Certifying the spin gap of the dianion of 2,7-naphthoquinodimethane in the Hubbard model

The neutral parent is C₁₂H₁₀, with the SMILES [CH2]c1ccc2ccc([CH2])cc2c1. Its 12 carbons, numbered in that order, have one π orbital each, and the 13 bonds are 1–2–…–9, 10–11–12, 2–12, 5–11 and 8–10. The Hamiltonian is H = −t Σ hᵢⱼ + U Σ nᵢ↑nᵢ↓, where hᵢⱼ = Σσ (c†ᵢσ cⱼσ + h.c.) hops along a bond. Here t = 1 and U = 2, so energies are in units of t.

For 14 π electrons in this finite lattice model, E(S) is the lowest energy with total spin S. Which spin lies lowest, and by how much?

Bounds are rounded outwards (lower ones down, upper ones up). Gaps and percentages come from the rounded numbers.

The Hückel levels are ±2.3583, ±1.8478, ±1.4142, ±1.1994, ±0.7654 and 0 (twice), so 14 free electrons close a shell below a gap of 0.7654. The table has the first four of the six possible spins.

S | multiplets | free electrons | E(S) ≤ (Lanczos vector)
0 | 169,884 | −15.17 | −7.582
1 | 283,140 | −14.40 | −7.117
2 | 141,570 | −13.21 | −6.400
3 | 30,030 | −11.03 | −4.897

The trial states suggest Δ = E(1) − E(0) ≈ 0.465, but a positive lower bound on Δ needs a lower bound on E(1) above −7.582. We minimize ⟨H⟩ over moments for which ⟨A†B⟩ is a positive semidefinite matrix, and verify the dual solution in interval arithmetic. The sector enters as ⟨A†Z⟩ = 0 for Z = Σnᵢ − 14 and the total Sᶻ − S and S⁺, which annihilate a multiplet's top state. Moments are averaged over the symmetry (1↔9, 2↔8, 3↔7, 4↔6, 10↔12). Rung 0 draws A and B from 1, cᵢσ, nᵢ, nᵢ↑nᵢ↓, cᵢ↑cᵢ↓ and the spins Sᵢ, and each later rung adds a family, all together with adjoints, spin-rotated images and i ↔ j.

rung | added | moments | seconds | E(0) ≥ | E(1) ≥ | Δ ≥ | Δ ≤
0 | – | 261 and 474 | 0.9 | −11.170 | −10.405 | −2.823 | 4.053
1 | nᵢ↓cᵢ↑ on the 12 atoms | 364 and 680 | 1 | −8.121 | −7.813 | −0.231 | 1.004
2 | Sᶻᵢcⱼ↑ + S⁻ᵢcⱼ↓ on the 13 bonds | 778 and 1534 | 5.6 | −7.828 | −7.476 | 0.106 | 0.711
3 | c†ⱼ↓cᵢ↑cᵢ↓ on the 13 bonds | 1432 and 2876 | 29 | −7.808 | −7.452 | 0.130 | 0.691
4 | c†ᵢσ cⱼσ′ and cᵢσ cⱼσ′ on the 13 bonds | 1848 and 4006 | 57 | −7.772 | −7.413 | 0.169 | 0.655

Rung 2 is the first to prove Δ > 0, and the last bracket is 105% as wide as the expected gap. For the other spins, rung 1 without the condition on S⁺ gives E(S) ≥ −6.993 for all S ≥ 2. So the ground state is a singlet, and these bounds put every other spin at least 0.169 higher. The differences of each rung's two lower bounds, 0.308, 0.352, 0.356 and 0.359 from rung 1 on, are only estimates. At rung 2, a rotation-invariant mixture with only ⟨S²⟩ ≥ 2 has 778 moments and gives E(1) ≥ −7.828, a loss of 0.352. Keeping Sᶻ = 1 but dropping the condition on S⁺ gives −7.476, with no loss at these digits.

Some uncertified moments at rung 4, beside the symmetry-averaged trial states', are:

moment | S = 0, optimum | S = 0, trial | S = 1, optimum | S = 1, trial
⟨Sᶻ₁⟩ | 0.000 | 0.000 | 0.204 | 0.195
⟨Sᶻ₂⟩ | 0.000 | 0.000 | 0.009 | −0.003
⟨Sᶻ₃⟩ | 0.000 | 0.000 | 0.080 | 0.042
⟨Sᶻ₄⟩ | 0.000 | 0.000 | 0.101 | 0.115
⟨Sᶻ₅⟩ | 0.000 | 0.000 | 0.017 | −0.026
⟨Sᶻ₁₀⟩ | 0.000 | 0.000 | 0.091 | 0.180
⟨Sᶻ₁₁⟩ | 0.000 | 0.000 | 0.013 | −0.033
⟨h₁₂⟩ | 1.300 | 1.341 | 1.127 | 1.143
⟨h₂₃⟩ | 0.913 | 0.867 | 1.017 | 1.036
⟨h₂,₁₂⟩ | 0.970 | 0.974 | 0.970 | 0.934
⟨h₃₄⟩ | 1.351 | 1.417 | 1.143 | 1.164
⟨h₄₅⟩ | 1.047 | 1.033 | 1.045 | 1.029
⟨h₅,₁₁⟩ | 0.871 | 0.884 | 0.884 | 0.903
⟨h₁₀,₁₁⟩ | 1.127 | 1.133 | 1.086 | 1.110
electrons per orbital at 0.0000 | 1.824 | 1.918 | 1.446 | 1.464
electrons per orbital at 0.7654 | 0.268 | 0.126 | 0.892 | 0.988
electrons per orbital at 1.1994 | 0.110 | 0.076 | 0.190 | 0.084
electrons per orbital at 1.4142 | 0.091 | 0.075 | 0.126 | 0.086

For other values of U the first rungs give these lower bounds on Δ.

U | E(0) ≤ | E(1) ≤ | difference | rung 1 | rung 2
1 | −11.180 | −10.588 | 0.592 | 0.320 | 0.445
4 | −1.371 | −1.060 | 0.311 | −1.140 | −0.401
8 | 8.765 | 8.945 | 0.180 | −2.028 | −0.857
16 | 26.185 | 26.283 | 0.098 | −2.522 | −1.103